Two-sided bounds on the π ionization energies of divinylborane

Divinylborane, C₄H₇B, is the planar all-trans zigzag CH₂–CH–BH–CH–CH₂, numbered 1 to 5 in that order. Its chain bonds lie in the yz plane at ±30° to +y, with the even atoms towards +z, and all its angles are 120°. Its bonds, and their symmetric copies, are C1–C2 = 1.35, C2–B3 = 1.55, C–H = 1.09 and B–H = 1.19 Å. Ĥ is the Coulomb Hamiltonian of 4 π electrons (32 more are frozen) in 5 orbitals: π₁² π₂² of Hartree–Fock (RHF) in cc-pVDZ, and the 3 virtual π combinations closest to the STO-3G space. Its rounded integrals define a finite-basis problem, not the continuum one. Energies are in eV, with totals counted from E(RHF) = −180.202 Eh. The Fock levels are π₁ −10.77 (25% each on C2 and C4), π₂ −9.77, π₃ 4.21 (48% on B3), π₄ 8.05 (26% each on C2 and C4) and π₅ 11.51 (41% on B3). Percentages are uncertified weights of orbitals on atoms and, below, of vectors in excitations i → a of the RHF determinant (only the largest are listed).

ψ is the lowest of 28 ¹A₁ states (in C₂v). Bound the vertical ionization energies I₁ ≤ I₂ ≤ …, counted within each symmetry, to ²A₂ and ²B₁ states of C₄H₇B⁺ in the same orbitals, with trial spaces of up to n + 1 holes and n particles (1h, 2h1p, …) and sharp floors under higher levels. Bounds are rounded outwards. Widths are taken from the printed bounds; other table entries, intermediate steps and diagnostics use unrounded values.

As exceptions, the intervals for I + ε and comparisons between bounds come from the printed numbers. In the tables, the Ritz value θ₁ is an upper bound, and so is rounded up.

A converged Temple bound fixes ψ's energy at −1.3382. Counted from there, Ritz values θ_j are upper bounds on I_j. Let W be the Gram matrix of their residuals, with W₁₁ = σ₁². Let β_m be level m + 1, rounded down after an untimed diagonalization and proved by a Cholesky factorization, so that I_(m+1) ≥ β_m. If θ_m < β_m, the eigenvalues of the m×m matrix θ_j δ_jk − W_jk/√((β_m − θ_j)(β_m − θ_k)) are lower bounds on I₁ to I_m (Lehmann; Temple for m = 1).

²A₂ has 20 states, beginning with 95% π₂ hole, 48% π₁ π₂ → π₃, 49% π₁ π₂ → π₃ and 36% π₁ π₂ → π₃, and β₁ = 16.60, β₂ = 18.87 and β₃ = 19.77. The bare π₂ hole has θ = 9.771 + 1.338, and 20% of its variance is from 2h1p terms; its largest part is 21% π₁ π₂² → π₃ π₄. At 2h1p, θ₁ = 10.810, θ₂ = 16.945, W₁₁ = 11.36, W₂₂ = 4.943 and |W₁₂| = 2.382. Temple gives I₁ ≥ 10.810 − 11.36/(16.60 − 10.810) ≈ 8.84. For m = 2 the diagonal is 10.810 − 11.36/8.060 = 9.40 and 16.945 − 4.943/1.925 = 14.38, and the coupling 2.382/√(8.060×1.925) = 0.605, so I₁ ≥ 9.32 and I₂ ≥ 14.44.
space | size | ms | θ₁ | σ₁ | I₁ ≥ (m = 1) | I₁ ≥ (m = 2) | I₁ ≥ (m = 3) | I₂ without β₁
1h | 1 | 0.2 | 11.11 | 4.01 | 8.17 | – | – | –
2h1p | 7 | 0.4 | 10.82 | 3.37 | 8.84 | 9.32 | −114 | [14.44, 16.95]
3h2p | 16 | 0.3 | 10.268 | 0.408 | 10.241 | 10.248 | −9.404 | [16.49, 16.63]
At 3h2p, m = 2 is 1.4 times as tight as Temple. At 3h2p, m = 3 is 730 times looser than Temple.

²B₁ has 20 states, beginning with 94% π₁ hole, 54% π₂² → π₃, 43% π₁ π₂ → π₄ and 37% π₁ π₂ → π₄, and β₁ = 15.46, β₂ = 18.89 and β₃ = 20.85. The bare π₁ hole has θ = 10.775 + 1.338, and 17% of its variance is from 2h1p terms; its largest part is 23% π₁ π₂² → π₄². At 2h1p, Temple gives I₁ ≥ 11.795 − 3.440²/(15.46 − 11.795) ≈ 8.56.
space | size | ms | θ₁ | σ₁ | I₁ ≥ (m = 1) | I₁ ≥ (m = 2) | I₁ ≥ (m = 3)
1h | 1 | 0.2 | 12.12 | 4.07 | 7.15 | – | –
2h1p | 7 | 0.2 | 11.80 | 3.44 | 8.56 | 9.97 | 8.24
3h2p | 16 | 0.3 | 11.193 | 0.441 | 11.146 | 11.167 | 11.172
At 3h2p, m = 3 is 2.2 times as tight as Temple.

The best bounds, including those from β, compare with Koopmans' theorem (ε is the Fock level, as rounded) as follows, for the distinct tabulated levels enclosed to within 2 eV:
state | largest part | I | width/I | Koopmans' −ε | I + ε
1 ²A₂ | 95% π₂ hole | [10.248, 10.268] | 0.19% | 9.77 | [0.478, 0.498]
1 ²B₁ | 94% π₁ hole | [11.172, 11.193] | 0.19% | 10.77 | [0.402, 0.423]
2 ²A₂ | 48% π₁ π₂ → π₃ | [16.60, 16.63] | 0.18% | – | –